Bazley's bounds for two anyons with statistics parameter 2/3 in a trap, with van der Waals repulsion

Two anyons in a plane gain the phase exp(iπα), α = 2/3, on exchange, and their wavefunction vanishes at contact. They have H = ½(p₁² + p₂² + r₁² + r₂²) + V in oscillator units, with V = 30/r⁶ at distance r. E is the second level with relative angular momentum −2 + α and an unexcited centre of mass.

Bounds are rounded outwards (lower ones down, upper ones up). Gaps come from the printed numbers.

Write the state as f(r) times the free r^(4/3) exp(−r²/4). On f, H = 10/3 + K + V, and means ⟨…⟩ have the weight r^(11/3) exp(−r²/2). Here Krᵏ = k rᵏ − k(k + 8/3) rᵏ⁻², so Kr² = −28/3 + 2r². ⟨Krᵏ⟩ = 0 gives ⟨r²⟩ = 14/3, ⟨r⁴⟩ = 280/9, ⟨r⁶⟩ = 7280/27, ⟨r⁸⟩ = 232960/81 and ⟨r¹⁰⟩ = 8852480/243.

K has eigenfunctions f₀ = 1 and f₁ = 1 − (3/14)r², at 0 and 2, and ⟨f₁²⟩ = ⟨1 − (3/7)r² + (9/196)r⁴⟩ = 1 − 2 + 10/7 = 3/7. If P projects on the first n, Schwarz's inequality gives Bazley's V ≥ P(PV⁻¹P)⁻¹P. K plus this smaller operator is an n × n matrix with all other levels untouched, so its levels are lower bounds. V⁻¹ = r⁶/30 needs
⟨f₀|r⁶|f₀⟩ = ⟨r⁶⟩ = 7280/27
⟨f₀|r⁶|f₁⟩ = ⟨r⁶ − (3/14)r⁸⟩ = 7280/27 − 16640/27 = −1040/3
⟨f₁|r⁶|f₁⟩ = ⟨r⁶ − (3/7)r⁸ + (9/196)r¹⁰⟩ = 7280/27 − 33280/27 + 316160/189 = 44720/63.
Normalized, V⁻¹ ≈ [[8.988, −17.65], [−17.65, 55.21]], which is inverted before rounding.
For n = 2, inverting and adding K gives [[0.2990, 0.0956], [0.0956, 2.0487]], with second eigenvalue 1.17385 + √(0.87485² + 0.0956²) ≈ 2.054 < 4, so E − 10/3 ≥ 2.053.

Against the weight's r^(11/3), ⟨r⁻⁶⟩ diverges, so first-order theory gives no upper bound. Here are the bounds on E − 10/3, with gaps relative to V's shift of this level, about 1.14.
n | lower | below the final upper bound
2 | 2.053 | 96%
3 | 2.229 | 80%
4 | 2.524 | 54%
8 | 3.105 | 3.3%
16 | 3.125 | 1.6%
32 | 3.14221 | 0.078%
Inner projections and Rayleigh–Ritz on 24 powers of r, odd ones included and the trial ones starting at r (0.21 s), give 3.143030 ≤ E − 10/3 ≤ 3.143101. Altogether 6.476363 ≤ E ≤ 6.476435.